Sturmian bounds for H₅⁴⁺ as an uneven chain

Nuclei 1–5, each of charge 1, are fixed on the z axis at 0, 0.6, 1.8, 3 and 3.9. An electron in ℝ³, at distances r₁, …, r₅ from them, has H = −½Δ − 1/r₁ − … − 1/r₅ in atomic units. We enclose its ground energy E.

Bounds are rounded outwards (lower ones down, upper ones up), and the ratios Mv/v up for E's lower bound and down for its upper one. Gaps and percentages of −E come from the printed bounds.

The point group is C∞v, and no two sites are equivalent. The table gives the distances Rᵢⱼ, the potential of the other charges Zⱼ, and ⟨H⟩ (rounded up) in each nucleus's own 1s orbital. Distances, overlaps and matrices are shown rounded, but used unrounded.
site | to 1 | to 2 | to 3 | to 4 | to 5 | Σ Zⱼ/Rᵢⱼ | 1s energy
1 | 0 | 0.6 | 1.8 | 3 | 3.9 | 2.81 | −2.46
2 | 0.6 | 0 | 1.2 | 2.4 | 3.3 | 3.22 | −2.73
3 | 1.8 | 1.2 | 0 | 1.2 | 2.1 | 2.70 | −2.80
4 | 3 | 2.4 | 1.2 | 0 | 0.9 | 2.69 | −2.66
5 | 3.9 | 3.3 | 2.1 | 0.9 | 0 | 2.15 | −2.27
Site 3 gives E ≤ −2.80, and merging all 5 units of charge gives E ≥ −12.5.

In the inner product of −½Δ + k²/2, k/rᵢ = Σₙ Pᵢₙ/n, where Pᵢₙ projects on the n² Sturmians of shell n about site i (hydrogen orbitals, all with exponent k). So H ≥ −k²/2 exactly when K = Σ ZᵢPᵢₙ/n is at most k (Birman–Schwinger). Past shell N, replacing 1/n by 1/(N+1) raises K and gives a lower bound on E, while replacing it by 0 gives an upper bound. As Σₙ Pᵢₙ = 1, either leaves a finite matrix.

For N = 1, K ≤ 2.5 + ½Σ ZᵢPᵢ₁, and that sum's nonzero eigenvalues are those of Mᵢⱼ = S(Rᵢⱼ)Zⱼ, with the overlap S(R) = (1+kR)e^(−kR). For a positive v, the top one lies between the least and greatest (Mv)ᵢ/vᵢ (Collatz–Wielandt). At k = 3.3, S(0.6) = 0.411, S(0.9) = 0.204, S(1.2) = 0.095, S(1.8) = 0.018, S(2.1) = 0.0078, S(2.4) = 0.0032, S(3) = 0.00055 and the rest are under 0.0005. Here are M and a v:
M | 1 | 2 | 3 | 4 | 5 | v | Mv/v
1 | 1 | 0.411 | 0.018 | 0.001 | <0.001 | 1 | 1.431
2 | 0.411 | 1 | 0.095 | 0.003 | <0.001 | 1 | 1.510
3 | 0.018 | 0.095 | 1 | 0.095 | 0.008 | 1 | 1.216
4 | 0.001 | 0.003 | 0.095 | 1 | 0.204 | 1 | 1.303
5 | <0.001 | <0.001 | 0.008 | 0.204 | 1 | 1 | 1.212
So K ≤ 2.5 + 1.510/2 ≤ 3.3, and E ≥ −5.445.
For the upper bound, K ≥ Σ ZᵢPᵢ₁. At k = 1.9, S(0.6) = 0.684, S(0.9) = 0.490, S(1.2) = 0.335, S(1.8) = 0.145, S(2.1) = 0.092, S(2.4) = 0.058, S(3) = 0.022, S(3.3) = 0.014 and S(3.9) = 0.0051. Here are M and a v:
M | 1 | 2 | 3 | 4 | 5 | v | Mv/v
1 | 1 | 0.684 | 0.145 | 0.022 | 0.005 | 15 | 1.918
2 | 0.684 | 1 | 0.335 | 0.058 | 0.014 | 17 | 1.900
3 | 0.145 | 0.335 | 1 | 0.335 | 0.092 | 13 | 1.913
4 | 0.022 | 0.058 | 0.335 | 1 | 0.490 | 10 | 1.911
5 | 0.005 | 0.014 | 0.092 | 0.490 | 1 | 7 | 1.915
So K reaches 1.900 ≥ 1.9, and E ≤ −1.805.

More shells, with k tuned, give these bounds in interval arithmetic. Only functions invariant under C∞v are needed, as the ground state is positive.
N | functions | tail 5/(N+1) | lower | upper | gap/(−E) | time
1 | 5 | 5/2 | −5.19 | −1.81 | 104% | 20 ms
2 | 15 | 5/3 | −3.86 | −2.37 | 46% | 20 ms
3 | 30 | 5/4 | −3.47 | −2.81 | 20% | 20 ms
4 | 50 | 1 | −3.34 | −3.03 | 9.6% | 20 ms
6 | 105 | 5/7 | −3.269 | −3.190 | 2.4% | 30 ms
8 | 180 | 5/9 | −3.255 | −3.223 | 0.99% | 40 ms
12 | 390 | 5/13 | −3.2481 | −3.2390 | 0.28% | 0.1 s
16 | 680 | 5/17 | −3.2465 | −3.2427 | 0.12% | 0.3 s
20 | 1050 | 5/21 | −3.2459 | −3.2439 | 0.062% | 0.9 s
From N = 12 to 20 the gap falls like N^−3.0. The upper bound passes site 3's −2.80 by N = 3. An uncertified Ritz calculation in 215 Gaussians gives −3.2451.

A cut only misprices the weight beyond it. Here, uncertified, are the N = 20 trial state's weights ⟨Pᵢₙ⟩ in percent, the Gaussians' ⟨1/rᵢ⟩ = −∂E/∂Zᵢ, and the same derivative of the N = 2 lower bound.
site | n=1 | 2 | 3 | 4 | 5 | 6 | n>6 | ⟨1/rᵢ⟩ | at N=2
1 | 26.7 | 29.2 | 18.9 | 11.5 | 6.8 | 2.9 | 4.0 | 0.907 | 1.80
2 | 48.8 | 22.8 | 16.1 | 6.0 | 3.2 | 1.1 | 2.0 | 1.17 | 1.97
3 | 40.9 | 29.2 | 20.5 | 3.3 | 3.5 | 0.7 | 1.9 | 1.10 | 1.03
4 | 17.2 | 18.4 | 23.4 | 17.8 | 10.6 | 4.3 | 8.3 | 0.726 | 0.817
5 | 4.2 | 10.0 | 16.2 | 19.2 | 18.6 | 12.7 | 19.1 | 0.469 | 0.782
So ⟨−½Δ⟩ ≈ −3.245 + 0.907 + 1.17 + 1.10 + 0.726 + 0.469 ≈ 1.1. Cutting only some sites from 16 shells to 2 drops the lower bound from −3.247 to −3.482 for {5} (7.2% of −E), −3.380 for {4} (4.1%), −3.332 for {1} (2.6%), −3.287 for {2} (1.2%) and −3.274 for {3} (0.83%).

Multiplying every length by t, at N = 16, with the nuclear repulsion U ≥ 6.785/t:
t | E | gap/(−E) | E + U at least
0.25 | [−7.1879, −7.1865] | 0.019% | 19.9
0.5 | [−4.9998, −4.9978] | 0.040% | 8.57
0.75 | [−3.9065, −3.9038] | 0.069% | 5.14
1 | [−3.2465, −3.2427] | 0.12% | 3.53
1.25 | [−2.8051, −2.7999] | 0.19% | 2.62
1.5 | [−2.4909, −2.4837] | 0.29% | 2.03
2 | [−2.076, −2.063] | 0.63% | 1.31
E rises with t (Lieb–Simon), so each row's lower bound holds out to the next, starting from −12.5 at t = 0. That keeps E + U above hydrogen's −0.5 for all t ≤ 2.